Bounds from the relative motion of a pair: 6 spin-polarized electrons in a 2D trap at coupling 3

In the 2D continuum and in oscillator units, 6 spin-polarized electrons have H = Σ (pᵢ² + rᵢ²)/2 + Σ 3/rᵢⱼ, with 15 pairs. Bound the lowest energy E.

Final and intermediate bounds are rounded outwards (lower ones down, upper ones up), with their coefficients rounded in the safe direction. Gaps come from the printed bounds.

1. Hall and Post's identity. Σ pᵢ² = ((Σ pᵢ)² + Σ (pᵢ − pⱼ)²)/6, and the same holds for positions. So H is the centre of mass, at 1, plus 1/3 of a sum over pairs of h = −∇² + r²/4 + 9/r. All 15 pairs are odd in r.

2. The pair. If φu > 0 and Q = r(h − ε)(φu)/φ ≥ 0, then h ≥ ε at that angular momentum, by Barta's inequality. The polynomial u is the series solution of Q = 0, cut off and rounded down.
Odd pairs are lowest at ℓ = 1.
ε = 5.8, φ = r·exp(−0.14r²): Q = −ru″ − (3 − 0.56r²)u′ + (9 − 4.68r + 0.1716r³)u.
Then u = 1 + 3r gives Q ≥ 22.3r − 12.4r² + 0.171r³ + 0.514r⁴ ≥ r(r − 2.73)²(2.977 + 0.514r), term by term.
ε = 6.01, φ = r·exp(−0.195r²): Q = −ru″ − (3 − 0.78r²)u′ + (9 − 4.45r + 0.0979r³)u.
Then u = 1 + 3r + 2.8r² gives Q ≥ 0.15r + 14.1r² − 8.00r³ + 0.293r⁴ + 0.274r⁵ ≥ r²(r − 2.784)²(1.8186 + 0.274r), term by term.
ε = 6.12, φ = r·exp(−0.23r²): Q = −ru″ − (3 − 0.92r²)u′ + (9 − 4.28r + 0.0384r³)u.
Then u = 1 + 3r + 2.84r² + 1.03r³ gives Q ≥ 0.03r² + 2.378r³ − 1.451r⁴ + 0.1090r⁵ + 0.03955r⁶ ≥ r³(r − 2.70)²(0.3225 + 0.03955r), term by term.
The first polynomial gives E ≥ 1 + 5·5.8 = 30, and the last E ≥ 1 + 5·6.12 = 31.6.

3. A tangent instead. 1/r is convex in r², so 1/r ≥ 3/(2d) − r²/(2d³) for any d > 0, which leaves a solvable oscillator. The sum of rᵢⱼ² is the particle number times the sum of squared distances from the centre of mass, so only the relative modes soften, to a frequency Ω. Here Ω² = 1 − 18/d³ and the constant is 67.5/d. Filling shells, the relative modes give at least 13Ω. At and near the optimized d:
d = 2.7: Ω = √(1 − 18/2.7³) ≥ 0.2924 and E ≥ 1 + 13·0.2924 + 67.5/2.7 ≥ 29.80
d = 3: Ω = √(1 − 18/3³) ≥ 0.5773 and E ≥ 1 + 13·0.5773 + 67.5/3 ≥ 31.00
d = 3.8: Ω = √(1 − 18/3.8³) ≥ 0.8197 and E ≥ 1 + 13·0.8197 + 67.5/3.8 ≥ 29.41

4. A trial state. Fill the unit oscillator's orbitals, labelled by right and left circular quanta: (0,0) (1,0) (0,1) (2,0) (1,1) (0,2) for all spins parallel. The pair distribution follows from the form factors ⟨a|e^(ik·r)|b⟩, quoted without e^(−x/2), where x = k²/2. Each mode contributes the Laguerre polynomial Lₙ(y) on the diagonal, and the squared modulus (m!/n!)y^(n−m)[Lₘ^(n−m)(y)]² between m < n quanta, with y = x/2.
The diagonal form factors sum to 6 − 4x + x²/2, whose square is 36 − 48x + 22x² − 4x³ + x⁴/4.
Exchange removes the sum of all squared moduli, 6 + 4x² − x³ + x⁴/4.
Halving the rest, Σ⟨e^(ik·rᵢⱼ)⟩ = (15 − 24x + 9x² − 3x³/2)e^(−x). By Fourier transformation, xʲe^(−x) adds to ⟨rˢ⟩ the Gaussian's value times (−s/2)(1 − s/2)…(j − 1 − s/2).
In Σ⟨1/rᵢⱼ⟩ the powers of x count as 1, 1/2, 3/4, 15/8 times √(π/2), which gives (15 − 12 + 27/4 − 45/16)·√(π/2) ≤ 8.6949.
No particle can lose a quantum, so the centre of mass is in its ground state, and the relative motion has the oscillator energy 8 + 5 = 13, half of it kinetic.

5. The upper bound. Stretching only the relative coordinates by t gives ⟨H⟩ ≤ 1 + 13/(2t²) + 13t²/2 + 26.085/t. At t = 1.4, E ≤ 35.69.

Result: 31.6 ≤ E ≤ 35.69. Relative to the trial energy's rise above the free level, 35.69 − 14 = 21.69, the gaps are 26.2% (first polynomial), 18.9% (last polynomial) and 21.6% (tangent). The pair's numerical solution, which guided each ε, would raise 31.6 to 31.82 (uncertified).

Second case. 6 spin-polarized electrons have H = Σ (pᵢ² + rᵢ²)/2 + Σ 5/rᵢⱼ, with 15 pairs.

1. Hall and Post's identity. Σ pᵢ² = ((Σ pᵢ)² + Σ (pᵢ − pⱼ)²)/6, and the same holds for positions. So H is the centre of mass, at 1, plus 1/3 of a sum over pairs of h = −∇² + r²/4 + 15/r. All 15 pairs are odd in r.

2. The pair.
Odd pairs are lowest at ℓ = 1.
ε = 7.8, φ = r·exp(−0.13r²): Q = −ru″ − (3 − 0.52r²)u′ + (15 − 6.76r + 0.1824r³)u.
Then u = 1 + 5r gives Q ≥ 68.24r − 31.2r² + 0.1824r³ + 0.912r⁴ ≥ r(r − 3.311)²(6.2216 + 0.912r), term by term.
ε = 8.04, φ = r·exp(−0.19r²): Q = −ru″ − (3 − 0.76r²)u′ + (15 − 6.52r + 0.1056r³)u.
Then u = 1 + 5r + 8.5r² + 6.5r³ gives Q ≥ 0.48r + 1.2r² + 55.1r³ − 27.1r⁴ + 0.897r⁵ + 0.686r⁶ ≥ r³(r − 3.22)²(5.314 + 0.686r), term by term.
ε = 8.15, φ = r·exp(−0.22r²): Q = −ru″ − (3 − 0.88r²)u′ + (15 − 6.39r + 0.0564r³)u.
Then u = 1 + 5r + 8.57r² + 6.73r³ + 2.55r⁴ gives Q ≥ 0.05r + 0.05r² + 0.1273r³ + 13.29r⁴ − 6.836r⁵ + 0.3795r⁶ + 0.1438r⁷ ≥ r⁴(r − 3.198)²(1.2992 + 0.1438r), term by term.
The first polynomial gives E ≥ 1 + 5·7.8 = 40, and the last E ≥ 1 + 5·8.15 = 41.75.

3. A tangent instead. Here Ω² = 1 − 30/d³ and the constant is 112.5/d. Filling shells, the relative modes give at least 13Ω. At and near the optimized d:
d = 3.4: Ω = √(1 − 30/3.4³) ≥ 0.4865 and E ≥ 1 + 13·0.4865 + 112.5/3.4 ≥ 40.41
d = 4.2: Ω = √(1 − 30/4.2³) ≥ 0.7714 and E ≥ 1 + 13·0.7714 + 112.5/4.2 ≥ 37.81

4. A trial state. As in the last case.

5. The upper bound. Stretching only the relative coordinates by t gives ⟨H⟩ ≤ 1 + 13/(2t²) + 13t²/2 + 43.475/t. At t = 1.6, E ≤ 47.36.

Result: 41.75 ≤ E ≤ 47.36. Relative to the trial energy's rise above the free level, 47.36 − 14 = 33.36, the gaps are 22.1% (first polynomial), 16.8% (last polynomial) and 20.8% (tangent). The pair's numerical solution would raise 41.75 to 42.05 (uncertified).

Third case. 6 spin-polarized electrons have H = Σ (pᵢ² + rᵢ²)/2 + Σ 8/rᵢⱼ, with 15 pairs.

1. Hall and Post's identity. Σ pᵢ² = ((Σ pᵢ)² + Σ (pᵢ − pⱼ)²)/6, and the same holds for positions. So H is the centre of mass, at 1, plus 1/3 of a sum over pairs of h = −∇² + r²/4 + 24/r. All 15 pairs are odd in r.

2. The pair.
Odd pairs are lowest at ℓ = 1.
ε = 10.2, φ = r·exp(−0.065r²): Q = −ru″ − (3 − 0.26r²)u′ + (24 − 9.68r + 0.2331r³)u.
Then u = 1 + 8r gives Q ≥ 182r − 75.4r² + 0.233r³ + 1.86r⁴ ≥ r(r − 3.635)²(13.755 + 1.86r), term by term.
ε = 10.4, φ = r·exp(−0.125r²): Q = −ru″ − (3 − 0.5r²)u′ + (24 − 9.4r + 0.1875r³)u.
Then u = 1 + 8r + 22r² gives Q ≥ 6.6r + 456r² − 185r³ + 1.5r⁴ + 4.12r⁵ ≥ r²(r − 3.75)²(32.4 + 4.12r), term by term.
ε = 10.66, φ = r·exp(−0.19r²): Q = −ru″ − (3 − 0.76r²)u′ + (24 − 9.14r + 0.1056r³)u.
Then u = 1 + 8r + 22r² + 30r³ + 23r⁴ gives Q ≥ 6.86r + 10.9r² + 0.465r³ + 347r⁴ − 138r⁵ + 3.16r⁶ + 2.42r⁷ ≥ r⁴(r − 3.947)²(22.263 + 2.42r), term by term.
ε = 10.81, φ = r·exp(−0.23r²): Q = −ru″ − (3 − 0.92r²)u′ + (24 − 8.97r + 0.0384r³)u.
Then u = 1 + 8r + 22.87r² + 32.29r³ + 25.49r⁴ + 11.75r⁵ + 3.084r⁶ gives Q ≥ 0.07r + 0.13r² + 0.1753r³ + 0.2963r⁴ + 0.004108r⁵ + 23.908r⁶ − 9.6610r⁷ + 0.4512r⁸ + 0.11842r⁹ ≥ r⁶(r − 4.10)²(1.422 + 0.11842r), term by term.
The first polynomial gives E ≥ 1 + 5·10.2 = 52, and the last E ≥ 1 + 5·10.81 = 55.05.

3. A tangent instead. Here Ω² = 1 − 48/d³ and the constant is 180/d. Filling shells, the relative modes give at least 13Ω. At and near the optimized d:
d = 3.8: Ω = √(1 − 48/3.8³) ≥ 0.3538 and E ≥ 1 + 13·0.3538 + 180/3.8 ≥ 52.96
d = 4.8: Ω = √(1 − 48/4.8³) ≥ 0.7523 and E ≥ 1 + 13·0.7523 + 180/4.8 ≥ 48.27

4. A trial state. As in the last case.

5. The upper bound. Stretching only the relative coordinates by t gives ⟨H⟩ ≤ 1 + 13/(2t²) + 13t²/2 + 69.560/t. At t = 1.8, E ≤ 62.72.

Result: 55.05 ≤ E ≤ 62.72. Relative to the trial energy's rise above the free level, 62.72 − 14 = 48.72, the gaps are 22.0% (first polynomial), 15.7% (last polynomial) and 20.0% (tangent). The pair's numerical solution would raise 55.05 to 55.23 (uncertified).